The third electron miniband of a CdTe/CdMgTe superlattice with six layers in 20.5 nm

At zero in-plane momentum, an electron's envelope u(z) has H = −(d/dz) p (d/dz) + V, with p = (38.1/m) meV nm² for a relative mass m. These model layers repeat without end:

layer | material | d (nm) | V (meV) | m
1 | Cd0.7Mg0.3Te | 2 | 360 | 0.12
2 | CdTe | 6 | 0 | 0.1
3 | Cd0.7Mg0.3Te | 2 | 360 | 0.12
4 | CdTe | 5 | 0 | 0.1
5 | Cd0.7Mg0.3Te | 0.5 | 360 | 0.12
6 | CdTe | 5 | 0 | 0.1

Enclose miniband 3 for all Bloch vectors, in meV.

All bounds are rounded outwards (lower ones down, upper ones up). Widths, gaps and percentages come from the printed bounds.

A free (Neumann) cut lets u jump, so it can only lower the levels. A hard (Dirichlet) one forces u = 0, and can only raise them. Neither leaves any dependence on the Bloch vector. Cutting all six interfaces leaves boxes with levels V + p(jπ/d)², from j = 0 if free and j = 1 if hard. Here p ≈ 317.5, 381.0, 317.5, 381.0, 317.5, 381.0 and pπ²/d² ≈ 783.4, 104.5, 783.4, 150.4, 12534, 150.4. Rounded outwards, the free levels start 0, 0, 0, 104 and the hard ones 105, 151, 151, 418.

Cutting through the middles of layers 1, 3 and 5 leaves three wells.

between layers | lowest free levels ≥ | lowest hard levels ≤
1 and 3 | 47.4, 183.9 | 62.3, 249.0
3 and 5 | 41.4, 209.3 | 98.5, 394.0
5 and 1 | 41.4, 209.3 | 98.5, 394.0

Sorted, these put miniband 3 in [47.4, 98.5] and miniband 4 above 183.9, which proves a gap between them.

Each level is certified by a count. A layer's solution with end values u and w gives ⟨H − E⟩ = a(u² + w²) − 2buw, where q = √(|E − V|/p), a = pq cot qd and b = pq/sin qd (hyperbolic if E < V). Adding these forms gives an exact Schur complement, a cyclic matrix in which neighbouring interfaces couple by −b (the last by +b if u is antiperiodic). So the levels below E number Σ ⌊qd/π⌋, over layers with E > V, plus that matrix's negative pivots (Wittrick–Williams).

By Floquet theory the bottom of miniband 3 is the third periodic level. At E = 89.1, with p and q unrounded in the later columns:

layer | E − V | q | qd | a | b
1 | −270.9 | 0.9237 | 1.847 | 308.22 | 94.82
2 | 89.1 | 0.4836 | 2.902 | −752.71 | 774.93
3 | −270.9 | 0.9237 | 1.847 | 308.22 | 94.82
4 | 89.1 | 0.4836 | 2.418 | −208.53 | 278.27
5 | −270.9 | 0.9237 | 0.462 | 679.52 | 612.97
6 | 89.1 | 0.4836 | 2.418 | −208.53 | 278.27

From the interface before layer 1, the diagonal is 99.69, −444.49, −444.49, 99.69, 470.99, 470.99 and the corner entry −278.27. These rounded entries have pivots 99.7, −535, 679, 86.4, −425, 31.8, of the same signs as the exact ones, so the count is 0 + 2 = 2 and the bottom is above 89.1.

The top of miniband 3 is the third antiperiodic level. At E = 92.1:

layer | E − V | q | qd | a | b
1 | −267.9 | 0.9186 | 1.837 | 306.83 | 95.32
2 | 92.1 | 0.4917 | 2.950 | −965.60 | 983.61
3 | −267.9 | 0.9186 | 1.837 | 306.83 | 95.32
4 | 92.1 | 0.4917 | 2.458 | −230.10 | 296.71
5 | −267.9 | 0.9186 | 0.459 | 679.03 | 613.21
6 | 92.1 | 0.4917 | 2.458 | −230.10 | 296.71

From the interface before layer 1, the diagonal is 76.73, −658.77, −658.77, 76.73, 448.93, 448.93 and the corner entry 296.71. These rounded entries have pivots 76.7, −777, 586, 61.2, −989, −16.1, of the same signs as the exact ones, so the count is 0 + 3 = 3 and the top is below 92.1.

Bisecting on the same count gives the levels for each choice of cut:

cut at | bottom ≥ | top ≤ | excess over the last row's width | time
every interface | 0 | 151 | 5161% | –
every barrier | 47.4 | 98.5 | 1680% | 0.4 s
middle of layer 1 only | 86.38 | 94.62 | 187% | 89 ms on average
middle of layer 2 only | 56 | 196 | 4778% | –
middle of layer 3 only | 86.38 | 94.62 | 187% | –
middle of layer 4 only | 72 | 196 | 4221% | –
middle of layer 5 only | 56.4 | 92.1 | 1144% | –
middle of layer 6 only | 72 | 196 | 4221% | –
no cut | 89.19 | 92.06 | – | 67 ms

With no cut, the bottom is also at most 89.20 and the top at least 92.05, so the width lies in [2.85, 2.87]. Miniband 2 ends in [56.43, 56.44], so the gap below lies in [32.75, 32.77]. Miniband 4 starts in [195.85, 195.86], so the gap above lies in [103.79, 103.81].